Weighted clusters for a compass–Heisenberg-type model on a four-coordinated tetragonal net, K = (1, 1), J = 0.1

Spins 1/2 with Pauli matrices σ = (X, Y, Z) sit on an infinite four-coordinated tetragonal net. Its 3D cell has eight sites (A1 to A8), and A6(0,0,1) is A6 shifted by (0,0,1) cells. Each cell's 16 bonds form two symmetry classes:
class 1, K₁ = 1: x-bonds A1–A4, A1–A5, A2–A3, A2–A6(0,0,1), A3–A7, A4–A8(0,0,−1), A5–A8, A6–A7 (making chains)
class 2, K₂ = 1: y-bonds A1–A2, A3–A5(0,1,0), A4–A6(1,0,0), A7–A8(−1,1,0); z-bonds A1–A2(0,−1,−1), A3–A5(−1,1,1), A4–A6, A7–A8(−1,0,0) (making chains)
H = Σ K σᵞᵢσᵞⱼ + J Σ σᵢ·σⱼ counts each bond once, with J = 0.1. Here γ is the bond's own axis. Bound the ground-state energy per site, e.

Bounds are rounded outwards (lower ones down, upper ones up). Unless stated otherwise, gaps and percentages come from the printed numbers.

Let k₁, k₂ be the means of ⟨σᵞσᵞ⟩ over each class and c₁, c₂ those of ⟨σ·σ⟩ over each class. Then e = k₁ + k₂ + 0.1 c₁ + 0.1 c₂. A symmetry that permutes the bonds' axes permutes X, Y and Z with them, by a rotation that includes time reversal if the permutation is odd. One bond is diagonal in Bell states, with levels −1.3, −0.9, 1.1, 1.1. Term by term, e ≥ −2 × 1.3 = −2.6000.

Any state bounds e from above. These repeat a unit along the given cell vectors, perhaps with commuting or disjoint gates on top, so that interval arithmetic can evaluate them on the infinite lattice.
optimized unit | repeated by | e ≤
eight unentangled spins | (1,0,0) (0,1,0) (0,0,1) | −1.2 + 10⁻⁶
eight spins with 16 commuting gates exp(−iθSᶻSᶻ), one a bond, in local axes | (1,0,0) (0,1,0) (0,0,1) | −1.3570
one 16-site cluster | (1,0,0) (0,2,1) (0,0,1) | −1.2828
one 16-site cluster joined by four 4-site gates | (1,1,0) (1,−1,−1) (0,0,1) | −1.3420

For Anderson's cluster bound, spread one cell's total couplings, 8 for k₁, 8 for k₂, 0.8 for c₁ and 0.8 for c₂, over the matching terms in a cluster, to make an operator W. Averaged over its symmetry copies, ⟨W⟩ = 8e in the ground state, so e ≥ λ/8 for its lowest eigenvalue λ. The weights can be tuned, and other terms added with weights that cancel over equivalent places, since neither changes that average. These are five of 37 clusters tried with tuned weights, each the best trade-off of bound and simplicity in its size range, except III, picked as a weaker contrast:
I, A1 with its four neighbours: A1, A4, A5, A2, A2(0,−1,−1)
II, a class-1 bond with its six neighbours: A1, A4, A5, A8(0,0,−1), A2, A6, A6(1,0,0), A2(0,−1,−1)
III, an octagon: A1, A2, A3, A7, A8(−1,0,0), A7(0,−1,0), A6(0,−1,0), A2(0,−1,−1)
IV, A1 with its four neighbours and six further sites: A1, A4, A5, A2, A2(0,−1,−1), A8, A8(0,0,−1), A6, A3(0,−1,0), A6(1,0,0), A3(1,−1,−1)
V, a class-1 bond with its six neighbours and four further sites: A1, A4, A5, A8(0,0,−1), A2, A6, A6(1,0,0), A2(0,−1,−1), A7(1,0,0), A3(0,−1,−1), A8, A5(0,0,−1)

The table has certified lower bounds on e, with the number of free weights in brackets. The gap is from a row's best bound to the best trial state's energy, relative to that energy's magnitude, 1.3570.
cluster | sites | bonds by class | equal weights | tuned weights | added pair terms | added four-site terms | gap | seconds
I | 5 | 2+2 | −1.4938 | none free | −1.4938 (1) | none free | 10% | <0.1
II | 8 | 3+4 | −1.4493 | −1.4214 (4) | −1.4029 (18) | not run | 3.4% | 0.3
III | 8 | 4+4 | −1.6880 | none free | −1.6798 (1) | none free | 24% | 0.2
IV | 11 | 4+6 | −1.4291 | −1.3970 (6) | −1.3812 (48) | not run | 1.8% | 9
V | 12 | 7+6 | −1.5415 | −1.4185 (10) | −1.3801 (56) | not run | 1.7% | 17
On V, tuned weights close 67% of the gap from −1.5415 and added pair terms 21%. The 5 sites of I beat the 8 of III by 0.186.

Number the sites of IV from 1 to 11. Each row's terms share its weight evenly.
for | terms | equal weight | mean in a ground state of that W | tuned weight
k₁ | 1–2, 1–3 | 4 | −0.734 | 7.5
k₁ | 2–7, 3–6 | 4 | −0.856 | 0.5
k₂ | 1–4, 1–5 | 8/3 | −0.385 | 4.1
k₂ | 2–8, 3–9 | 8/3 | −0.352 | 1.9
k₂ | 2–10, 3–11 | 8/3 | −0.352 | 2
c₁ | 1–2, 1–3 | 0.4 | −0.934 | 0.5
c₁ | 2–7, 3–6 | 0.4 | −1.298 | 0.3
c₂ | 1–4, 1–5 | 4/15 | −1.646 | 0.4
c₂ | 2–8, 3–9 | 4/15 | −1.571 | 0.2
c₂ | 2–10, 3–11 | 4/15 | −1.571 | 0.2
Equal weights let k₁ be −0.856 on 2–7 but −0.734 on the equivalent 1–2. Tuning gives these two terms the weights 0.25 and 3.8, and both means become −0.790 in a mixture of the tuned W's lowest states. With these rounded weights, interval Cholesky factorization proves W ≥ −11.1775, so e ≥ −1.3972. The table's −1.3970 comes from a separate certificate, with the weights tuned to seven decimals.

That optimum still tells apart operators that the lattice makes equivalent. Added terms equalize the sets (a), (b) and (c) in turn, each the best of up to four tried, using eight of the 42 further free weights.
set | added terms | mean just before its turn | weight
(a) | X₁X₈, X₁X₉ | 0.743 | −0.89
(a) | X₂X₄, X₃X₅ | 0.745 | 0.05
(a) | X₆X₁₀, X₇X₁₁ | 0.849 | 0.34
(a) | X₇X₁₀, X₆X₁₁ | 0.848 | 0.5
(b) | X₁X₁₀, X₁X₁₁ | 0.680 | −1
(b) | X₃X₄, X₂X₅ | 0.724 | 0.21
(b) | X₇X₈, X₆X₉ | 0.830 | 0.79
(c) | Y₂Y₆, Z₃Z₇ | −0.034 | 0.07
(c) | Y₃Y₇, Z₂Z₆ | −0.036 | 0.04
(c) | Y₄Y₈, Z₅Z₉ | −0.216 | −0.05
(c) | Y₅Y₉, Z₄Z₈ | −0.208 | −0.06
The ten earlier weights are now 5.94, 2.06, 4.06, 1.96, 1.98, 0.64, 0.16, 0.39, 0.22, 0.19. With this rounding, W ≥ −11.0808, so e ≥ −1.3851, a gain of 0.0121. With unrounded weights, the three steps bring 31%, 59% and 10% of the gain. The table's −1.3812 comes from a separate certificate, with all 48 free weights tuned to seven decimals.

The best lower bound is the table's entry for V with added pair terms, whose certificate isn't printed. So −1.3801 ≤ e ≤ −1.3570, which is 0.1570 to 0.1801 below the unentangled state's −1.2. Diagonalizing 16 sites with periods (1,1,0) (1,−1,−1) (0,0,1) gives an uncertified −1.3704.
uncertified mean | optimum of cluster V | best trial state | difference × coefficient in e
k₁ | −0.8138 | −0.8759 | −0.0621
k₂ | −0.3112 | −0.2405 | 0.0707
c₁ | −1.0680 | −0.9967 | 0.0071
c₂ | −1.4816 | −1.4110 | 0.0071
The last column adds up to 0.0228, which differs from cluster V's gap of 0.0231 owing to rounding.

Retuning cluster IV, without added terms, at other values of J gives these bounds, beside its uncertified means:
J | e ≥ | k₁ | k₂ | c₁ | c₂
−0.5 | −1.4524 | −0.47 | −0.50 | 0.47 | 0.50
−0.3 | −1.2823 | −0.64 | −0.43 | 0.08 | 0.64
−0.1 | −1.1703 | −0.78 | −0.35 | −0.43 | 0.81
0.3 | −1.9377 | −0.72 | −0.39 | −1.26 | −1.50
0.5 | −2.4966 | −0.68 | −0.41 | −1.32 | −1.49
0.9 | −3.6345 | −0.62 | −0.44 | −1.37 | −1.49
Used as a trial state at another J, the original ground state has energy e + (c₁ + c₂)(J − 0.1), which can't be below that row's bound. Since e ≤ −1.3570, J = 0.9 gives c₁ + c₂ ≥ (−3.6345 + 1.3570)/0.8 ≥ −2.847 and J = −0.1 gives c₁ + c₂ ≤ (−1.1703 + 1.3570)/(−0.2) ≤ −0.933.